Density-matrix conditions for a 12-site piece of the triangular lattice in the Hubbard model

The sites, with one orbital each, lie on a triangular grid:

 1   2
   3   4   5   6
     7       8   9
  10  11
    12

The 18 nearest-neighbour bonds are 1–2–3–4–5–6, 8–9, 10–11–12, 1–3, 2–4, 3–7, 4–7, 5–8, 6–8, 6–9, 7–10, 7–11 and 10–12. The Hamiltonian is H = −t Σ hᵢⱼ + U Σ nᵢ↑nᵢ↓, where hᵢⱼ = Σσ (c†ᵢσ cⱼσ + h.c.) hops along a bond. Here t = 1 and U = 2, so energies are in units of t.

We bound E₀, the lowest energy of this finite lattice model with 12 electrons and any spin, by minimizing ⟨H⟩ under conditions that every two-electron density matrix obeys. The dual solutions are verified in interval arithmetic.

Bounds are rounded outwards (lower ones down, upper ones up). Gaps, gains and their percentages come from the printed numbers.

The one-electron levels are −3.267, −2.586, −2.252, −0.659, −0.112, 0.538, 1 (three times), 1.342, 1.827 and 2.167, so 12 free electrons close a shell below a gap of 0.462. The best determinant found, which breaks spin symmetry with |n↑ − n↓| up to 0.60, gives E₀ ≤ −10.420 and a Lanczos vector of spin 0 over 853,776 determinants gives E₀ ≤ −10.989, a correlation energy of 0.569.

Averaged over spin rotations and the four permutations of the sites that preserve H, the one- and two-electron density matrices have 2967 distinct entries, which fix ⟨H⟩ and are tied by ⟨Σnᵢ⟩ = 12 and ⟨c†c(Σnᵢ − 12)⟩ = 0. Condition D asks for ⟨A†A⟩ ≥ 0 for every combination A of products cc, which gives blocks of 78 singlet and 66 triplet pairs. Alone, it lets all 66 electron pairs take the ground state of two electrons with the one-body terms divided by 11. That energy is at least −0.5450 for a singlet and −0.5321 for a triplet, so E₀ ≥ 66×(−0.5450) = −35.9700. This puts 10.45 electrons in one orbital.

Q does the same for c†c†, and G for c†c less a constant, with 144 charge and 144 spin operators. T1 and T2 ask for ⟨A†A + AA†⟩ ≥ 0 with A made of ccc or of c†cc, in which three-electron terms cancel. Here their terms lie on at most two sites or on one of the 25 connected triples. Symmetry splits the blocks further.

conditions | largest block | seconds | E₀ ≥ | gap/correlation energy
DQ | 57 | 6.1 | −12.892 | 334%
DG | 102 | 11 | −11.634 | 113%
DQG | 102 | 13 | −11.465 | 84%
DQG + T1 | 128 | 16 | −11.387 | 70%
DQG + T2 terms within a bond | 102 | 16 | −11.465 | 84%
DQG + T2 terms on any two sites | 286 | 24 | −11.421 | 76%
DQG + T1 + T2 | 394 | 46 | −11.255 | 47%

The optima found violate the missing conditions by these lowest eigenvalues, for A with a unit vector of coefficients over distinct products of spin orbitals.

optimum | Q (singlet, triplet) | G (charge, spin) | T1 (spin ½, 3/2) | T2 (spin ½, 3/2)
D | −4.7, −4.7 | −14, −52 | −4.1, −3.1 | −27, −26
DQ | imposed | −0.27, −0.31 | −0.065, −0.025 | −0.34, −0.31
DG | −0.070, −0.019 | imposed | −0.039, −0.013 | −0.041, −0.016
DQG | imposed | imposed | −0.018, −0.016 | −0.027, −0.019
DQG + T1 | imposed | imposed | imposed | −0.011, −0.014

A most violated T2 operator at the DQG optimum has 0.3%, 72.5% and 27.2% of its weight on one, two and three sites. Of the 0.210 that T1 and T2 gain together, T1 alone brings 37% and T2 within bonds 0%. Taking one block out of DQG lowers its unrounded bound by 0.282 for G's spin block, 0.180 for D's singlets, 0.072 for Q's singlets, 0.032 for G's charge block, 0.026 for Q's triplets and 0.001 for D's triplets. Some of the uncertified optimal moments compare with the symmetry-averaged trial state's as follows.

moment | DQ | DQG | all five | trial state
⟨n₁⟩ | 1.048 | 1.079 | 1.088 | 1.109
⟨n₂⟩ | 0.992 | 0.982 | 0.991 | 0.980
⟨n₃⟩ | 0.921 | 0.875 | 0.886 | 0.847
⟨n₄⟩ | 1.055 | 1.059 | 1.064 | 1.075
⟨n₅⟩ | 1.097 | 1.123 | 1.130 | 1.147
⟨n₁↑n₁↓⟩ | 0.107 | 0.182 | 0.201 | 0.222
⟨n₂↑n₂↓⟩ | 0.080 | 0.141 | 0.159 | 0.175
⟨n₃↑n₃↓⟩ | 0.059 | 0.114 | 0.132 | 0.137
⟨n₄↑n₄↓⟩ | 0.124 | 0.201 | 0.220 | 0.243
⟨n₅↑n₅↓⟩ | 0.150 | 0.230 | 0.252 | 0.273
⟨h₁₂⟩ | 1.048 | 0.964 | 0.981 | 0.935
⟨h₁₃⟩ | 0.945 | 0.972 | 0.963 | 0.978
⟨h₂₃⟩ | 0.666 | 0.740 | 0.724 | 0.817
⟨h₂₄⟩ | 0.721 | 0.765 | 0.759 | 0.786
⟨h₃₄⟩ | 0.559 | 0.597 | 0.608 | 0.624
⟨S₁·S₂⟩ | −0.410 | −0.145 | −0.147 | −0.111
⟨S₁·S₃⟩ | −0.338 | −0.160 | −0.151 | −0.138
⟨S₂·S₃⟩ | −0.151 | −0.074 | −0.058 | −0.073
⟨S₂·S₄⟩ | −0.164 | −0.080 | −0.079 | −0.074
natural occupation 5 | 1.913 | 1.870 | 1.873 | 1.889
natural occupation 6 | 0.886 | 0.994 | 1.033 | 1.000
natural occupation 7 | 0.512 | 0.508 | 0.452 | 0.981
natural occupation 8 | 0.491 | 0.478 | 0.425 | 0.108

As the electron number N varies, the first three rungs give these lower bounds.

N | best determinant | trial spin | E₀ ≤ | DQ | DG | DQG | last gap/correlation energy
8 | −14.818 | 0 | −15.293 | −16.358 | −15.431 | −15.395 | 21%
9 | −14.357 | 1/2 | −14.849 | −16.194 | −15.092 | −15.044 | 40%
10 | −13.417 | 0 | −14.038 | −15.595 | −14.338 | −14.265 | 37%
11 | −12.028 | 1/2 | −12.626 | −14.408 | −13.105 | −12.986 | 60%
12 | −10.420 | 0 | −10.989 | −12.892 | −11.634 | −11.465 | 84%
13 | −8.816 | 1/2 | −9.341 | −11.062 | −10.006 | −9.769 | 82%
14 | −7.019 | 0 | −7.572 | −8.958 | −8.181 | −7.884 | 56%